12 repelling beads joined by 15 springs

Classical beads a to l move in three dimensions. Each of the springs ab, al, bc, bg, cd, ck, de, dl, ef, ei, fg, fj, gh, hi, jk has the energy r²/2, and each of the 66 pairs of beads adds 1/r, r being their distance. Springs can cross. Enclose the lowest energy E₀.

Bounds are rounded outwards (lower ones down, upper ones up), the best c down, and energies in other dimensions up. Gaps come from the printed bounds.

For any w > 0, 1/r ≥ m(w) − wr²/2 with m = (3/2)w^(1/3), and equality at w = 1/r³. Giving each pair a weight w leaves Σ m(w) plus a quadratic form in the positions, with the matrix Ω = L − L(w), where L is the springs' graph Laplacian and L(w) that of the weights. So Ω ⪰ 0 proves E₀ ≥ Σ m(w).

Equal weights. The degrees are 2, 3, 3, 3, 3, 3, 3, 2, 2, 2, 2, 2, and det(λ − L) = λ(λ − 2)(λ² − 4λ + 2)(λ² − 5λ + 3)(λ² − 5λ + 5)(λ² − 7λ + 9)(λ² − 7λ + 11). Its lowest nonzero root, 0.5858, must cover the eigenvalue 12w of L(w), so w = 0.04881 (rounded down) and E₀ ≥ 36.18.

Paths. There are 15, 24, 21, 6 pairs at graph distances D = 1, 2, 3, 4. Try w = c/D³. By Cauchy–Schwarz a pair's r² is at most D times the sum of r² along a shortest path, so it loads each spring there by c/D², shared equally among such paths. The loads, divided by c, are
bg de: 1 + 4/4 + (22/3)/9 + 2/16 = 2.9398
bc cd ef fg: 1 + 4/4 + (13/3)/9 + 1/16 = 2.544
ck fj: 1 + 3/4 + (13/3)/9 + 2/16 = 2.3565
ab dl ei gh: 1 + 3/4 + 4/9 + 2/16 = 2.3194
jk: 1 + 2/4 + (7/3)/9 + 2/16 = 1.8843
al hi: 1 + 2/4 + 2/9 + 1/16 = 1.7847
Loads up to 1 keep Ω ⪰ 0, so c ≈ 0.3402. The unrounded c gives m ≈ 1.0471, 0.5235, 0.3490, 0.2618 and E₀ ≥ 37.17. Testing Ω directly allows c = 0.4865, for 41.88.

Free weights. E is convex in the Gram matrix of the beads, so its minimum in 11 dimensions is easy to find, and its unrounded distances give the best w, here rounded down.
pairs | D | r | w | m
ab dl ei gh | 1 | 1.390 | 0.372 | 1.0788
al hi | 1 | 1.215 | 0.557 | 1.2342
bc cd ef fg | 1 | 1.422 | 0.347 | 1.0541
bg de | 1 | 1.622 | 0.234 | 0.9243
ck fj | 1 | 1.407 | 0.359 | 1.0661
jk | 1 | 1.230 | 0.537 | 1.2192
ac cl fh fi | 2 | 2.117 | 0.105 | 0.7077
ad bl eh gi | 2 | 2.050 | 0.116 | 0.7315
ag bh di el | 2 | 2.836 | 0.0438 | 0.5287
bd eg | 2 | 1.870 | 0.152 | 0.8005
bf ce cg df | 2 | 2.348 | 0.0772 | 0.6387
bk dk ej gj | 2 | 2.553 | 0.06 | 0.5872
cj fk | 2 | 2.151 | 0.1 | 0.6962
ae bi dh gl | 3 | 3.212 | 0.0301 | 0.4666
af ch ci fl | 3 | 3.547 | 0.0224 | 0.4228
ah il | 3 | 3.767 | 0.0187 | 0.3981
ak hj ij kl | 3 | 3.486 | 0.0236 | 0.4303
be dg | 3 | 2.475 | 0.0659 | 0.6059
bj dj ek gk | 3 | 2.918 | 0.0402 | 0.5138
cf | 3 | 2.151 | 0.1 | 0.6962
ai hl | 4 | 3.958 | 0.0161 | 0.3788
aj hk ik jl | 4 | 4.097 | 0.0145 | 0.3658
Ω has the diagonal 0.681, 1.462, 1.338, 1.462, 1.462, 1.338, 1.462, 0.681, 0.681, 0.727, 0.727, 0.681, and exact elimination finds only the positive pivots 0.681, 0.883, 0.971, 1.10, 0.949, 0.905, 0.484, 0.01, 0.03, 0.01, 0.001. So E₀ ≥ 44.227. Weights of 14 digits (0.01 s) give 44.254186, and with the best of 150 descents in 3D,
44.254186 ≤ E₀ ≤ 44.254187.

Relative to the upper bound, the gap is 18% with equal weights, 16% with paths, 5.4% with the best c and under 0.0001% with free weights. The relaxed optimum spans 3 dimensions (numerically), with Σx² = 19.9, 15.0, 4.97 along its principal axes. The best energies found in 1D (62.7299) and in 2D (46.1481) obey the same bound.